Bounds on the charge dispersion of a superconducting island with Josephson energy −20 cos φ − 0.8 cos 2φ + 0.6 cos 3φ + 5 cos 4φ

A superconducting island has H = 4(n − g)² + V in units of its charging energy e²/2C, with V = −20 cos φ − 0.8 cos 2φ + 0.6 cos 3φ + 5 cos 4φ. The phase φ has period 2π, and n = −i d/dφ counts Cooper pairs, with no cut-off. The offset charge is g. Bound the charge dispersion, Δ, which is the ground energy at g = ½ minus that at g = 0.

Bounds, including derived ones, are rounded outwards (lower ones down, upper ones up). The relative width of Δ's interval comes from the printed numbers.

Gauging g away makes ψ periodic at g = 0 and antiperiodic at g = ½. Let E₀ be the lowest periodic level, and E₊ and E₋ the lowest even and odd antiperiodic ones, so that Δ = min(E₊, E₋) − E₀. In z = cos φ, V = 40z⁴ + 2.4z³ − 41.6z² − 21.8z + 5.8. Each of these states has the sign of a known function G, so μₜ = ∫zᵗ Gψ dφ are moments of a positive measure (Handy and Bessis). Write (H − E)Gh = GR, with primes for d/dz. Then ∫GRψ = 0 for h = zᵗ is their recursion, and their Hankel minors are nonnegative.
For E₀, with G = 1 and μ₀ = 1:
  R = (4z² − 4)h″ + 4zh′ + (40z⁴ + 2.4z³ − 41.6z² − 21.8z + 5.8 − E)h
  40μₜ₊₄ + 2.4μₜ₊₃ − 41.6μₜ₊₂ − 21.8μₜ₊₁ + [0.2(20t² + 29) − E]μₜ − 4t(t − 1)μₜ₋₂ = 0
  μ₄ = −0.145 + 0.025E + 0.545μ₁ + 1.04μ₂ − 0.06μ₃
  μ₅ = (87 − 15E − 2777μ₁ + 250Eμ₁ + 4826μ₂ + 10436μ₃)/10000
  μ₆ = (24339 + 13045E + 291731μ₁ − 750Eμ₁ + 253822μ₂ + 12500Eμ₂ + 209992μ₃)/500000
  μ₂μ₄ − μ₃² = −0.145μ₂ + 0.025Eμ₂ + 0.545μ₁μ₂ + 1.04μ₂² − 0.06μ₂μ₃ − μ₃² ≥ 0
For E₊, with G = cos(φ/2) and μ₀ = 1:
  R = (4z² − 4)h″ + (8z − 4)h′ + (40z⁴ + 2.4z³ − 41.6z² − 21.8z + 6.8 − E)h
  40μₜ₊₄ + 2.4μₜ₊₃ − 41.6μₜ₊₂ − 21.8μₜ₊₁ + [0.4(10t² + 10t + 17) − E]μₜ − 4tμₜ₋₁ − 4t(t − 1)μₜ₋₂ = 0
  μ₄ = −0.17 + 0.025E + 0.545μ₁ + 1.04μ₂ − 0.06μ₃
  μ₅ = (1102 − 15E − 4027μ₁ + 250Eμ₁ + 4826μ₂ + 10436μ₃)/10000
  μ₆ = (8294 + 13045E + 395481μ₁ − 750Eμ₁ + 141322μ₂ + 12500Eμ₂ + 209992μ₃)/500000
  μ₂μ₄ − μ₃² = −0.17μ₂ + 0.025Eμ₂ + 0.545μ₁μ₂ + 1.04μ₂² − 0.06μ₂μ₃ − μ₃² ≥ 0
For E₋, with G = sin(φ/2) and μ₀ = 1:
  R = (4z² − 4)h″ + (8z + 4)h′ + (40z⁴ + 2.4z³ − 41.6z² − 21.8z + 6.8 − E)h
  40μₜ₊₄ + 2.4μₜ₊₃ − 41.6μₜ₊₂ − 21.8μₜ₊₁ + [0.4(10t² + 10t + 17) − E]μₜ + 4tμₜ₋₁ − 4t(t − 1)μₜ₋₂ = 0
  μ₄ = −0.17 + 0.025E + 0.545μ₁ + 1.04μ₂ − 0.06μ₃
  μ₅ = (−898 − 15E − 4027μ₁ + 250Eμ₁ + 4826μ₂ + 10436μ₃)/10000
  μ₆ = (14294 + 13045E + 195481μ₁ − 750Eμ₁ + 141322μ₂ + 12500Eμ₂ + 209992μ₃)/500000
  μ₂μ₄ − μ₃² = −0.17μ₂ + 0.025Eμ₂ + 0.545μ₁μ₂ + 1.04μ₂² − 0.06μ₂μ₃ − μ₃² ≥ 0

An h with R > 0 contradicts this, and so excludes E. For G = 1 and E = −12,
  h = z⁴ − z³ − 0.6z² − z + 0.06
  h′ = 4z³ − 3z² − 1.2z − 1
  h″ = 12z² − 6z − 1.2
  R = 40z⁸ − 37.6z⁷ − 68z⁶ − 21.64z⁵ + 128.56z⁴ + 1.024z³ − 48.976z² + 0.892z + 5.868
R is positive for −1 < z < 1. Here h changes sign at z ≈ 0.0578. Kept only where h < 0, so that hR < 0, the test function is a trial state of energy below E, so E₀ < −12.
For G = cos(φ/2) and E = −15,
  h = −z⁴ + 1.7z² + 0.4z + 0.76
  h′ = −4z³ + 3.4z + 0.4
  h″ = −12z² + 3.4
  R = −40z⁸ − 2.4z⁷ + 109.6z⁶ + 41.88z⁵ − 141.16z⁴ − 35.876z³ + 85.524z² − 18.248z + 1.368
R is positive for −1 < z < 1, with minimum 0.058 at z ≈ 0.895. As h > 0 too, the local energy E + R/h exceeds E, and E₊ > −15 (Barta).
The table has the best bounds found as more moments are used, each with an exactly checked h. Diagonalization guides the search for E.

moments up to | E₀ | E₊ | E₋ | Δ | seconds
z⁴ | [−20.7, 23.7] | [−19.7, 24.8] | [−19.8, 24.7] | ≤ 45.4 | 0.05
z⁶ | [−18.1, −10.1] | [−18.3, −10.0] | [−7.8, 5.0] | ≤ 8.1 | 0.06
z⁸ | [−15.4, −12.3] | [−14.9, −13.3] | [−6.2, 0.5] | ≤ 2.1 | 0.07
z¹⁰ | [−14.22, −13.98] | [−14.22, −13.97] | [−4.28, −3.85] | ≤ 0.25 | 0.08
z¹² | [−14.129, −14.066] | [−14.110, −14.082] | [−4.13, −4.024] | ≤ 0.047 | 0.1
z¹⁶ | [−14.09831, −14.09785] | [−14.09774, −14.09755] | [−4.06947, −4.06879] | [0.00011, 0.00076] | 0.2
z²⁰ | [−14.0980826, −14.0980808] | [−14.09764114, −14.09764050] | [−4.0691650, −4.0691627] | [0.00043966, 0.00044210] | 0.3
z²⁴ | [−14.098081701, −14.098081696] | [−14.097640837, −14.097640835] | [−4.069163747, −4.069163741] | [0.000440859, 0.000440866] | 0.4

The last interval for Δ has a width of 1.6×10⁻⁵ times its midpoint. At g = ½ the ground state is even about φ = 0 in this gauge, and the first excitation energy lies in [10.028477088, 10.028477096].

The same method gives Δ as the capacitance is scaled, with V and the unit of energy kept. The factors 2 and 3 were not tried, as diagonalization gives too small a Δ there.

factor | Δ
0.5 | [0.01925853, 0.01925889]
1 | [0.000440859, 0.000440866]